The hyperfine ground state of a copper complex with 19 nuclei

A spin 1/2, S₁, has H = Σ A S₁·I (model values, MHz) with 1 × ⁶³Cu (I = 3/2, A = 60), 4 × ¹⁴N (I = 1, A = 30), 2 × ³¹P (I = 1/2, A = 24), 8 × ¹H (I = 1/2, A = 2) and 4 × ³⁵Cl (I = 3/2, A = −15). Bound the lowest energy E₀.

Bounds are rounded outwards (lower ones down, upper ones up), term by term in the sums for δ. Errors come from the printed bounds.

E₀ is at least the sum of the minima of H's parts, and for spins a ≤ b a dot product lies between −a(b+1) and ab. Nucleus by nucleus, E₀ ≥ −60×(1/2)×(3/2 + 1) − 4×30×(1/2)×(1 + 1) − 2×24×(1/2)×(1/2 + 1) − 8×2×(1/2)×(1/2 + 1) − 4×15×(1/2)×(3/2) = −288.

Call the groups' total spins S₂ to S₆. A star of bonds has no sign problem, so by Perron–Frobenius the ground state has each at its largest size, K = 3/2 for S₂, 4×1 = 4 for S₃, 2×1/2 = 1 for S₄, 8×1/2 = 4 for S₅ and 4×3/2 = 6 for S₆. Lieb–Mattis gives its total spin, S = |3/2 + 4 + 1 + 4 − 6 − 1/2| = 4. The collinear state gives E₀ ≤ −(1/2)×(60×3/2 + 30×4 + 24×1 + 2×4 + 15×6) = −166, and group by group E₀ ≥ −60×(1/2)×(3/2 + 1) − 30×(1/2)×(4 + 1) − 24×(1/2)×(1 + 1) − 2×(1/2)×(4 + 1) − 15×(1/2)×6 = −224.

Slice the couplings into nested layers, each with one coupling to a sum of spins S(…):
  30 S₁·S₂ ≥ −30×(1/2)×(3/2 + 1) = −37.5
  6 S₁·S(2,3) ≥ −6×(1/2)×(11/2 + 1) = −19.5
  22 S₁·S(2,3,4) ≥ −22×(1/2)×(13/2 + 1) = −82.5
  2 S₁·S(2,3,4,5) ≥ −2×(1/2)×(21/2 + 1) = −11.5
  −15 S₁·S₆ ≥ −15×(1/2)×6 = −45
So E₀ ≥ −196.

The negative couplings give at least −45, and the positive ones can be treated better. For spin 1/2 and A > 0 the ground state has every group up and the central spin down, mixed with single flip-flops. Its energy is −ΣAK/2 − δ, where the secular equation reads δ = Σ A²K/(2ΣAK + 2δ − A). Here 2ΣAK = 484 and A²K = 60²×3/2 = 5400, 30²×4 = 3600, 24²×1 = 576, 2²×4 = 16. The right side falls with δ, so upper and lower bounds alternate, starting from half the largest A:
  δ ≤ 30 gives δ ≥ 5400/484 + 3600/514 + 576/520 + 16/542 ≥ 11.15 + 7 + 1.1 + 0.02 = 19.27
  δ ≥ 19.27 gives δ ≤ 5400/462.54 + 3600/492.54 + 576/498.54 + 16/520.54 ≤ 11.68 + 7.31 + 1.16 + 0.04 = 20.19
  δ ≤ 20.19 gives δ ≥ 5400/464.38 + 3600/494.38 + 576/500.38 + 16/522.38 ≥ 11.628 + 7.281 + 1.151 + 0.03 = 20.09
  δ ≥ 20.09 gives δ ≤ 5400/464.18 + 3600/494.18 + 576/500.18 + 16/522.18 ≤ 11.634 + 7.285 + 1.152 + 0.031 = 20.102
So E₀ ≥ −45 − (484/4 + 20.102) = −186.102.

From above, couple spins of sizes a and b to c (a ⊗ b → c), step by step. In a coupled state Sᵢ acts as gᵢS(X) (projection theorem), with g = 1 at first. Joining X to Y adds the energy G times the product S(X)·S(Y), where G = Σ A gᵢgⱼ over the bonds between them:
  Align S(2,3,4) to 13/2: g = 2/13 for spin 1, 3/13 for spin 3/2 and 8/13 for spin 4.
  S₁ with S(2,3,4), 1/2 ⊗ 13/2 → 6: product (42 − 0.75 − 48.75)/2 = −3.75, G = 60×(3/13) + 30×(8/13) + 24×(2/13) = 36, energy −135; g scales by (0.75 − 3.75)/42 = −1/14 and 15/14.
  S(1,2,3,4) with S₅, 6 ⊗ 4 → 10: product (110 − 42 − 20)/2 = 24, G = 2×(−1/14) = −1/7, energy −24/7; g scales by (42 + 24)/110 = 3/5 and 2/5.
  S(1…5) with S₆, 10 ⊗ 6 → 4: product (20 − 110 − 42)/2 = −66, G = −15×(−3/70) = 9/14, energy −297/7.
So E₀ ≤ −135 − 24/7 − 297/7 = −1266/7, with S = 4.

Diagonalizing 1413 states certifies −184.56 ≤ E₀ ≤ −184.55 MHz. Measured from the upper end, and relative to the 18.55 that it gains below the collinear state, the errors are 558% for nuclei, 213% for groups, 62% for layers, 8.4% for δ and 20% for the coupled state. At total Sᶻ = 4, ⟨Sᶻ⟩ ≈ −0.335 for S₁, 1.091 for S₂, 3.019 for S₃, 0.765 for S₄, 3.826 for S₅ and −4.366 for S₆.